Moment hierarchy for the spin-1/2 Heisenberg model on a modulated checkerboard lattice, J = (1, 0.2, 1, −0.5)

Spins 1/2 sit on an infinite checkerboard lattice with a periodic pattern of couplings. Its 2D cell has four sites (A1 to A4), and A4(1,0) is A4 shifted by (1,0) cells. Each cell's twelve bonds form four symmetry classes:
class 1, J₁ = 1: A1–A4, A1–A4(1,0), A2–A3, A2–A3(1,0) (making chains)
class 2, J₂ = 0.2: A1–A3, A2–A4(1,−1) (making dimers)
class 3, J₃ = 1: A1–A3(1,1), A2–A4 (making dimers)
class 4, J₄ = −0.5: A1–A2, A1–A2(0,1), A3–A4, A3–A4(0,−1) (making chains)
H = Σ J Sᵢ·Sⱼ counts each bond once, with ħ = 1. Bound the ground-state energy per site, e.

Bounds and proved ranges are rounded outwards (lower ends down, upper ends up), and a tiny safety margin can shift even round values. Gaps and percentages come from the printed numbers.

Let c₁, c₂, c₃, c₄ be the means of ⟨S·S⟩ over each class. Then e = c₁ + 0.1 c₂ + 0.5 c₃ − 0.5 c₄. Adding angular momenta shows −c₄ ≥ −1/4 on a bond, 2c₁ + c₃ ≥ −5/4 on a three-arm star (A1, A4, A4(1,0), A3(1,1)) and 2c₁ + c₂ + c₃ ≥ −3/2 on a four-arm star (A1, A3, A4, A4(1,0), A3(1,1)). Multiplying by 0.5, 0.4 and 0.1 and summing gives e ≥ −0.7750.

Any state bounds e from above. These repeat a unit along the given cell vectors, perhaps with commuting or disjoint gates on top, so that interval arithmetic can evaluate them on the infinite lattice.
optimized unit | repeated by | e ≤
four unentangled spins | (1,0) (0,1) | −0.525 + 10⁻⁶
four spins with 12 commuting gates exp(−iθSᶻSᶻ), one a bond, in local axes | (1,0) (0,1) | −0.6406
one 16-site cluster | (2,1) (0,2) | −0.6257
one 16-site cluster joined by four 4-site gates | (2,0) (1,−2) | −0.6533

The matrix ⟨P†Q⟩ over any list of operators is positive semidefinite in every state. A ground state averaged over symmetries keeps its energy, so entries can be equated under translations and 4 point operations, and many vanish or coincide by spin symmetries and time reversal. Optimizing over the remaining entries, or moments, is a semidefinite program, whose dual certificate is verified in interval arithmetic. The list is centred on A1, with 1 included, and reach is the sum of an operator's sites' distances from the centre, in bonds. For example, with A1, A4, A3 as sites 0 to 2, the matrix's real part, summed over components, includes
P \ Q | S₀ | S₁ | S₂ | iS₀×S₁ | iS₀×S₂
S₀ | 3/4 | c₁ | c₂ | −c₁ | −c₂
S₁ | c₁ | 3/4 | c₄ | c₁ | 0
S₂ | c₂ | c₄ | 3/4 | 0 | c₂
iS₀×S₁ | −c₁ | c₁ | 0 | 3/8 − (1/2)c₁ | (1/2)c₄
iS₀×S₂ | −c₂ | 0 | c₂ | (1/2)c₄ | 3/8 − (1/2)c₂

rung | operators added (how many) | moments | e ≥ | relative gap to −0.6533 | uncertified c₁, c₂, c₃, c₄ | seconds
1 | Sᵢ to reach 1 (7) | 13 | −1.5751 | 141% | −0.75, −0.75, −0.75, 0.75 | <0.1
2 | Sᵢ to reach 2 (23) | 47 | −1.5751 | 141% | −0.75, −0.75, −0.75, 0.75 | <0.1
3 | Sᵢ·Sⱼ on bonds to reach 3 (30) | 198 | −0.8062 | 23% | −0.46, −0.25, −0.41, 0.23 | <0.1
4 | Sᵢ×Sⱼ on bonds to reach 3 (30) | 491 | −0.7055 | 8.0% | −0.38, −0.23, −0.38, 0.22 | 0.2
5 | rank-2 SᵢSⱼ on bonds to reach 3 (30) | 491 | −0.7055 | 8.0% | −0.38, −0.23, −0.38, 0.22 | 0.2
6 | products of spins two steps apart to reach 2 (75) | 1187 | −0.6935 | 6.2% | −0.38, −0.22, −0.38, 0.21 | 1
7 | three-spin products to reach 2 (60) | 1187 | −0.6876 | 5.3% | −0.37, −0.23, −0.37, 0.21 | 2
8 | Sᵢ to reach 4 (79); Sᵢ·Sⱼ on bonds to reach 4 (52); three-spin products to reach 3 (140) | 4205 | −0.6799 | 4.1% | −0.37, −0.22, −0.37, 0.21 | 26
Rank 2 is the symmetric traceless part of the tensor product, and pairs two steps apart get all three products. Three-spin products live on connected triples, as Sᵢ(Sⱼ·Sₖ) and Sᵢ·(Sⱼ×Sₖ). The levels of a three-arm star require 2c₁ + c₃ ≥ −1.25, but rungs 1, 2 and 3 have −2.25, −2.25 and −1.33. Rung 4 has −1.14.

Starting from rung 7's −0.6876, each group of operators is either dropped or extended by one shell, and the extensions' gains were used to choose rung 8:
operators | e ≥ if dropped | next reach (how many) | moments | e ≥ if extended
Sᵢ | −0.6951 | 3 (47) | 1757 | −0.6844
Sᵢ·Sⱼ on bonds | −0.6880 | 4 (52) | 1530 | −0.6874
Sᵢ×Sⱼ on bonds | −0.6951 | 4 (52) | 1873 | −0.6865
rank-2 SᵢSⱼ on bonds | −0.6876 | 4 (52) | 2216 | −0.6876
products of spins two steps apart | −0.6940 | not run | – | –
three-spin products | −0.6935 | 3 (140) | 1550 | −0.6847
Of the extensions that were run, that of Sᵢ gains most, 0.0032 or 9.3% of that rung's gap. Adding Sᵢ·Sⱼ on bonds gained 0.7689 at first, but only 0.0004 of that is lost by dropping them now.

Rung 8 raises the −0.7750 worked out above to −0.6799, with a separate certificate that isn't printed. So −0.6799 ≤ e ≤ −0.6533, which is 0.1283 to 0.1549 below the unentangled state's −0.525. Quantum Monte Carlo on 1024 sites at temperature 1/40 gives an uncertified −0.6619 ± 0.0001, 68% of the way from the lower bound to the upper. Minimizing and maximizing a mean under rung 7 and e ≤ −0.6533 bounds it too.
symmetry-averaged mean | rung 8, uncertified | best trial state | proved range
c₁ | −0.367 | −0.348 | −0.437 to −0.273
c₂ | −0.220 | −0.220 | −0.370 to −0.078
c₃ | −0.371 | −0.359 | not run
c₄ | 0.211 | 0.208 | 0.147 to 0.245
S·S on A1–A3(1,0) (2 steps) | −0.208 | not run | −0.354 to −0.063
S·S on A1–A3(0,1) (2 steps) | −0.209 | not run | −0.354 to −0.062
S·S on A1–A1(1,−1) (3 steps) | 0.178 | not run | ≥ −0.063
S·S on A1–A2(0,−1) (3 steps) | 0.177 | not run | not run
S·S on A1–A1(2,0) (4 steps) | 0.186 | not run | not run

At other values of J₃, rung 7 and a state with commuting gates, its repeating unit and angles chosen afresh for each row, give these bounds, beside the rung's uncertified means:
J₃ | e ≥ | e ≤ | relative gap | c₁ | c₂ | c₃ | c₄ | S·S on A1–A3(1,0)
0.25 | −0.5728 | −0.5316 | 7.8% | −0.42 | −0.23 | −0.24 | 0.20 | −0.21
0.5 | −0.6053 | −0.5633 | 7.5% | −0.41 | −0.23 | −0.28 | 0.21 | −0.21
0.75 | −0.6436 | −0.5996 | 7.3% | −0.39 | −0.23 | −0.33 | 0.21 | −0.22
1.25 | −0.7370 | −0.6863 | 7.4% | −0.35 | −0.22 | −0.42 | 0.21 | −0.21
1.5 | −0.7918 | −0.7368 | 7.5% | −0.32 | −0.21 | −0.46 | 0.20 | −0.20
2 | −0.9168 | −0.8522 | 7.6% | −0.27 | −0.17 | −0.54 | 0.18 | −0.17